80 spins with all-to-all anisotropic exchange: bounds from sums of squares

80 spins ½ in a fully symmetric state have ferromagnetic couplings along x and ferromagnetic ones along y, in a field (0, 0, 80). On the 81 states of S = 40, with [S_x, S_y] = iS_z,
H = −2 S_x² − 3 S_y² − 80 S_z.
Bound the lowest eigenvalue E.

Bounds are rounded outwards (lower ones down, upper ones up). Gaps and percentages come from the printed numbers, unless stated otherwise.

A coherent state along the unit vector n has ⟨S_x²⟩ = 1580 n_x² + 20, so ⟨H⟩ = −3160 n_x² − 4740 n_y² − 3200 n_z − 100. At n = (0, √0.8844, 0.34), E ≤ −5380.05. At the unrounded minimum the curvatures of ⟨H⟩/S are 79.00 and 210.0, so harmonic fluctuations would lower its −5380.084 by (√210.0 − √79.00)²/4, to −5387.933 (uncertified). With m the projection on the unrounded best n, the states m = 39 and 38 lie 144 and 286 above m = 40, and |⟨40|H|38⟩| ≈ 46.6. Mixing m ≥ 38 gives E ≤ −5387.510, m ≥ 36 gives E ≤ −5388.103, m ≥ 32 gives E ≤ −5388.160 and m ≥ 24 gives E ≤ −5388.161.

Berezin–Lieb. H is an integral over coherent-state projectors, which resolve the identity, of a function found by S_x → 41 n_x and S_x² → 41·41.5 n_x² − 20.5. So E is at least that function's minimum on the sphere. The function is −3403 n_x² − 5104.5 n_y² − 3280 n_z + 102.5. Adding 5104.5 (n² − 1) and completing squares, E ≥ 102.5 − 5104.5 − 1640²/5104.5 ≥ −5528.91.

Real squares. Adding 3 times the Casimir S_x² + S_y² + S_z² = 1640 gives H + 4920 = S_x² + 3 S_z² − 80 S_z. Completing each square, E ≥ −4920 − 40²/3 ≥ −5453.34. Equality would need the sharp values S_x = 0 and S_z ≈ 13.3, against ΔS_x ΔS_y ≥ |⟨S_z⟩|/2 ≈ 6.65. Complex squares A†A, with A linear in the spin, could also use the commutators, but here the best of them give only −5453.31.

Diagonalization gives E ≤ −5388.16107, which is about 8.08 below the best coherent state's −5380.084. Gaps are shares of that 8.08. The harmonic estimate is too high by 2.8%. The best sums of squares of polynomials of degree d in the spin give these bounds, beside the (uncertified) moments of their dual solutions. Each row has its own certificate, which isn't printed.
d | operators | E ≥ | gap | ⟨S_x²⟩ | ⟨S_y²⟩ | ⟨S_z²⟩ | ⟨S_z⟩ | time
1 | 4 | −5453.30294 | 806% | 0.03 | 1462.21 | 177.75 | 13.33 | 20 ms
2 | 9 | −5388.31213 | 1.9% | 33.15 | 1415.79 | 191.06 | 13.43 | 60 ms
3 | 16 | −5388.16116 | 0.0011% | 32.81 | 1415.89 | 191.29 | 13.44 | 0.2 s
exact | – | −5388.16108 | – | 32.81 | 1415.89 | 191.29 | 13.44 | –

For other spins, with the linear terms multiplied by S/40, the energy, that scale and each method's gap are below. The row S = 40 uses the figures above, and the others unrounded ones.
S | E ≤ | scale | Berezin–Lieb | real squares | d = 1 | d = 2
10 | −347.16 | 2.08 | 1769% | 779% | 777% | 7.9%
20 | −1360.82 | 4.07 | 1753% | 798% | 798% | 3.8%
40 | −5388.16 | 8.08 | 1742% | 807% | 806% | 1.9%
80 | −21442.83 | 16.1 | 1737% | 811% | 811% | 0.93%